Free energy of the spin-½ Heisenberg antiferromagnet on the square lattice with two types of bond at T = 5

The infinite square lattice has sites A and B in each cell (x,y). With a bare letter meaning cell 0, the bonds of type 1 are the translates of A–A(0,1), A–B and A–B(−1,0); those of type 2 are the translates of B–B(0,1). Each site has Pauli matrices σ = (X, Y, Z), and H is the sum of σᵢ·σⱼ over bonds of type 1 and 2 σᵢ·σⱼ over bonds of type 2. Bound f = −T ln tr e^(−H/T) per site.

Bounds are rounded outwards (lower ones down, upper ones up). Gaps and their scale Δ come from the printed numbers, and Δ is rounded up.

Cover the lattice with copies of a tile of N sites. The product of their Gibbs states gives Nf ≤ −T ln tr e^(−H_tile/T) + ⟨cut bonds⟩ (Gibbs–Bogoliubov). For a lower bound, put bonds related by H's symmetries in one class, and divide each coupling in the tile by the share of its class that the tiles keep. H is then the mean of that tiling's symmetric images, and as f is concave in H, Nf is at least the scaled tile's free energy.

The tile 1 = A, 2 = B has these levels.
total spin 0: −3
total spin 1: 1
The trace is e^(3/5) + 3e^(−1/5) ≈ 4.2783, and the cut bonds average zero, so f ≤ −3.6338. It lacks a class of bond, and so gives no lower bound.

The tile 1 = A, 2 = B, 3 = A(0,1), 4 = B(0,1), repeated by (1,0) and (0,2), has these levels.
total spin 0: −5 − 2√7, −5 + 2√7
total spin 1: −3 − 2√2, −3 + 2√2, 1
total spin 2: 5
The trace is e^(2.0583) + 3e^(1.16569) + 3e^(0.0343) + e^(−0.0583) + 3e^(−1/5) + 5e^(−1) ≈ 25.801, so f ≤ −4.0630. Scaling 1–2, 1–3, 2–4, 3–4 by 2 makes the trace e^(4.11660) + 3e^(2.3314) + 3e^(0.0686) + e^(−0.117) + 3e^(−2/5) + 5e^(−2) ≈ 99.02, so f ≥ −5.7442.

The tile 1 = A(0,−1), 2 = B(0,−1), 3 = A, 4 = B, 5 = A(0,1), 6 = B(0,1), repeated by (1,0) and (0,3), has these levels.
total spin 0: the characteristic polynomial has the factor E³ + 17E² + 7E − 153, and the levels are −15.961, −5 − 2√2, −3.659, −5 + 2√2, 2.620
total spin 1: −12.622, −9.072, −7.246, −5.454, −2.336, 0.847, 1.337, 3.189, 4.358
total spin 2: −2 − √13, −2 + √13, 4 − √5, 5, 4 + √5
total spin 3: 9
With them unrounded, the trace is e^(3.19) + 3e^(2.52) + 3e^(1.81) + e^(1.57) + 3e^(1.45) + … ≈ 150.3, so f ≤ −4.1771. Scaling 1–2, 3–4, 5–6 by 2 and 1–3, 2–4, 3–5, 4–6 by 3/2 makes the trace e^(5.33) + 3e^(4.07) + 3e^(2.94) + e^(12/5) + 3e^(2.25) + … ≈ 554.5, so f ≥ −5.2651.

These are the bounds from the tiles found to keep the most squared coupling, with times that leave out that search.
N | bonds kept | f ≥ | f ≤ | time
2 | 1 of 4 | – | −3.6338 | <0.01 s
4 | 4 of 8 | −5.7442 | −4.0630 | <0.01 s
6 | 7 of 12 | −5.2651 | −4.1771 | 0.01 s
8 | 10 of 16 | −5.1403 | −4.2368 | 0.03 s
10 | 13 of 20 | −5.0777 | −4.2724 | 0.1 s
12 | 16 of 24 | −5.0407 | −4.2962 | 2 s

Now order the sites by y, then x, then letter. Give each a shield, a few earlier sites, and let h be its bonds to earlier sites. By strong subadditivity, f is at least the mean over sites of ⟨h⟩ − T[S(site and shield) − S(shield)]. Each term alone is at least −T ln λmax(R), where R is e^(−h/T) traced over the site.
A has the earlier neighbours B(−1,0), A(0,−1), and R has eigenvalues 2.000, 2.377 (×3). Its shield then grows by B(0,−1), A(1,−1), B(1,−1), A(−1,0).
B has the earlier neighbours A, B(0,−1), and R has eigenvalues 2.189, 3.038 (×3). Its shield then grows by A(1,−1), B(1,−1), B(−1,0), A(2,−1).
So −(5/2) ln(2.377 × 3.038) gives f ≥ −4.95. The Markov entropy decomposition instead minimizes that mean over density matrices that agree wherever their images under H's symmetries overlap, with shields grown to k sites. Its gap to the best tiling's f ≤ −4.2962 is given relative to Δ = 1.21, the most that the best lower bound lets f lie below −T ln 2.
k | unknown averages | f ≥ | gap/Δ | time
2 | 4 | −4.8906 | 49% | 0.07 s
3 | 14 | −4.7077 | 34% | 0.1 s
4 | 45 | −4.6810 | 32% | 0.2 s
5 | 139 | −4.6752 | 31% | 0.8 s
6 | 564 | −4.6711 | 31% | 7 s

These are some uncertified averages in the density matrices that attain those bounds, with a dash where none of them holds the sites.
average | k = 2 | k = 3 | k = 6
⟨XX⟩ on A, A(0,1) | −0.301 | −0.258 | −0.249
⟨XX⟩ on A, B | −0.324 | −0.243 | −0.216
⟨XX⟩ on B, B(0,1) | −0.471 | −0.486 | −0.479
⟨ZZ⟩ on A, B(0,−1) | 0.316 | 0.153 | 0.104
⟨ZZ⟩ on B(−1,0), B(0,−1) | – | −0.395 | −0.037
⟨ZZ⟩ on A, A(1,−1) | – | −0.333 | −0.033

For comparison, the high-temperature series −T ln 2 − (21/4)T⁻¹ − (11/2)T⁻² + (127/8)T⁻³ is no bound. It is set beside the bounds on f here.
T | k = 5 ≥ | tiles ≤ | series
20 | −14.139 | −14.065 | −14.137
10 | −7.508 | −7.348 | −7.496
5 | −4.676 | −4.296 | −4.609
5/2 | −4.024 | −3.179 | −3.697
5/4 | −4.227 | −2.913 | −0.458